Moment hierarchy for the spin-1/2 Heisenberg model on the doubled face-centred cubic lattice, J = (1, −0.3)

Spins 1/2 sit on the infinite doubled face-centred cubic lattice (two copies, or layers, joined site by site). Its 3D cell has two sites (A1, A2), and A1(1,0,0) is A1 shifted by (1,0,0) cells. Each cell's 13 bonds form two symmetry classes:
class 1, J₁ = 1: A1–A1(1,0,0), A1–A1(0,1,0), A1–A1(0,0,1), A1–A1(1,−1,0), A1–A1(1,0,1), A1–A1(0,1,1), A2–A2(1,0,0), A2–A2(0,1,0), A2–A2(0,0,1), A2–A2(1,−1,0), A2–A2(1,0,1), A2–A2(0,1,1) (in a layer, making separate nets)
class 2, J₂ = −0.3: A1–A2 (rungs, making dimers)
H = Σ J Sᵢ·Sⱼ counts each bond once, with ħ = 1. Bound the ground-state energy per site, e.

Bounds and proved ranges are rounded outwards (lower ends down, upper ends up), and a tiny safety margin can shift even round values. Gaps and percentages come from the printed numbers.

Let c₁, c₂ be the means of ⟨S·S⟩ over each class. Then e = 6c₁ − 0.15 c₂. Squares give a first bound. Their four-spin terms cancel by S×S = iS, and an unbonded pair is given its extreme S·S.
Let S be A1's spin, and L₁ the sum over A1(1,0,0), A1(−1,0,0), A1(0,1,0), A1(0,−1,0), A1(0,0,1), A1(0,0,−1), A1(1,−1,0), A1(−1,1,0), A1(1,0,1), A1(−1,0,−1), A1(0,1,1), A1(0,−1,−1) and L₂ the spin of A2. For U = −5S − 0.5 L₁ + iS×L₁ and V = 2.5 + S·L₁,
  0 ≤ U†·U + V² = 25 + 18S·L₁ + L₁².
On average S·L₁ = 12c₁ and L₁² ≤ 30 + 48c₁, so 264c₁ ≥ −55.
Multiplying by 1/44 gives e ≥ −1.25 + R, with the remainder R = −0.15 c₂. Since c₂ ≤ 1/4, R ≥ −0.0375. So e ≥ −1.2875.

Any state bounds e from above. These repeat a unit along the given cell vectors, perhaps with commuting or disjoint gates on top, so that interval arithmetic can evaluate them on the infinite lattice.
optimized unit | repeated by | e ≤
four unentangled spins | (1,0,0) (1,−1,1) (0,1,1) | −0.5375 + 10⁻⁶
four spins with 26 commuting gates exp(−iθSᶻSᶻ), one a bond, in local axes | (1,0,0) (1,−1,1) (0,1,1) | −0.7062
two 12-site clusters | (2,0,0) (1,−2,1) (0,2,2) | −0.6390
two 10-site clusters joined by five 4-site gates | (2,−1,−1) (1,0,2) (0,2,0) | −0.6866

The matrix ⟨P†Q⟩ over any list of operators is positive semidefinite in every state. A ground state averaged over symmetries keeps its energy, so entries can be equated under translations and 96 point operations, and many vanish or coincide by spin symmetries and time reversal. Optimizing over the remaining entries, or moments, is a semidefinite program, whose dual certificate is verified in interval arithmetic. The list is centred on A1, with 1 included, and reach is the sum of an operator's sites' distances from the centre, in bonds. For example, with A1, A1(1,0,0), A2 as sites 0 to 2, the matrix's real part, summed over components, includes
P \ Q | S₀ | S₁ | S₂ | iS₀×S₁ | iS₀×S₂
S₀ | 3/4 | c₁ | c₂ | −c₁ | −c₂
S₁ | c₁ | 3/4 | ⟨S₁·S₂⟩ | c₁ | 0
S₂ | c₂ | ⟨S₁·S₂⟩ | 3/4 | 0 | c₂
iS₀×S₁ | −c₁ | c₁ | 0 | 3/8 − (1/2)c₁ | (1/2)⟨S₁·S₂⟩
iS₀×S₂ | −c₂ | 0 | c₂ | (1/2)⟨S₁·S₂⟩ | 3/8 − (1/2)c₂

rung | operators added (how many) | moments | e ≥ | relative gap to −0.7062 | uncertified c₁, c₂ | seconds
1 | Sᵢ to reach 1 (14) | 6 | −1.6126 | 128% | −0.25, 0.75 | <0.1
2 | Sᵢ to reach 2 (68) | 24 | −1.6126 | 128% | −0.25, 0.75 | <0.1
3 | Sᵢ·Sⱼ on bonds to reach 3 (145) | 121 | −1.1929 | 69% | −0.19, 0.16 | 0.2
4 | Sᵢ×Sⱼ on bonds to reach 2 (37) | 142 | −0.9030 | 28% | −0.15, 0.17 | 0.2
5 | rank-2 SᵢSⱼ on bonds to reach 3 (145) | 301 | −0.9030 | 28% | −0.15, 0.17 | 0.5
6 | products of spins two steps apart to reach 2 (324) | 896 | −0.8654 | 23% | −0.14, 0.18 | 2
7 | Sᵢ to reach 3 (202); Sᵢ·Sⱼ on bonds to reach 4 (265); Sᵢ×Sⱼ on bonds to reach 3 (145); rank-2 SᵢSⱼ on bonds to reach 4 (265) | 1595 | −0.8204 | 16% | −0.13, 0.15 | 18
Rank 2 is the symmetric traceless part of the tensor product, and pairs two steps apart get all three products. Three-spin products live on connected triples, as Sᵢ(Sⱼ·Sₖ) and Sᵢ·(Sⱼ×Sₖ). The levels of a bond require −c₂ ≥ −0.25, but rungs 1 and 2 have −0.75 and −0.75. Rung 3 has −0.16.

Starting from rung 6's −0.8654, each group of operators is either dropped or extended by one shell, and the extensions' gains were used to choose rung 7:
operators | e ≥ if dropped | next reach (how many) | moments | e ≥ if extended
Sᵢ | −0.8668 | 3 (202) | 932 | −0.8355
Sᵢ·Sⱼ on bonds | −0.8654 | 4 (265) | 1125 | −0.8654
Sᵢ×Sⱼ on bonds | −0.8663 | 3 (145) | 896 | −0.8434
rank-2 SᵢSⱼ on bonds | −0.8654 | 4 (265) | 1559 | −0.8654
products of spins two steps apart | −0.9030 | not run | – | –
three-spin products | absent | 2 (312) | 896 | −0.8644
Dropping products of spins two steps apart costs most, 0.0376 or 24% of that rung's gap. Of the extensions that were run, that of Sᵢ gains most, 0.0299 or 19% of that rung's gap. Adding Sᵢ·Sⱼ on bonds gained 0.4197 at first, but none of that is lost by dropping them now.

Rung 7 raises the −1.2875 worked out above to −0.8204, with a separate certificate that isn't printed. So −0.8204 ≤ e ≤ −0.7062, which is 0.1687 to 0.2829 below the unentangled state's −0.5375. Minimizing and maximizing a mean under rung 6 and e ≤ −0.7062 bounds it too.
symmetry-averaged mean | rung 7, uncertified | best trial state | proved range
c₁ | −0.133 | −0.113 | −0.142 to −0.111
c₂ | 0.150 | 0.199 | ≥ −0.409
S·S on A1–A1(1,1,1) (2 steps) | 0.124 | not run | −0.060 to 0.247
S·S on A1–A2(1,0,0) (2 steps) | −0.054 | not run | −0.131 to 0.106
S·S on A1–A2(1,1,1) (3 steps) | 0.088 | not run | ≥ −0.400
S·S on A1–A2(1,1,0) (3 steps) | 0.029 | not run | −0.211 to 0.219

At other values of J₂, rung 6 and a state with commuting gates, its repeating unit and angles chosen afresh for each row, give these bounds, beside the rung's uncertified means:
J₂ | e ≥ | e ≤ | relative gap | c₁ | c₂ | S·S on A1–A1(1,1,1)
−0.9 | −0.9252 | −0.7671 | 21% | −0.14 | 0.21 | 0.12
−0.7 | −0.9046 | −0.7466 | 21% | −0.14 | 0.20 | 0.12
−0.5 | −0.8844 | −0.7263 | 22% | −0.14 | 0.20 | 0.12
−0.1 | −0.8494 | −0.6865 | 24% | −0.14 | 0.11 | 0.13
0.1 | −0.8493 | −0.6867 | 24% | −0.14 | −0.11 | 0.13
0.5 | −0.8908 | −0.7322 | 22% | −0.14 | −0.28 | 0.13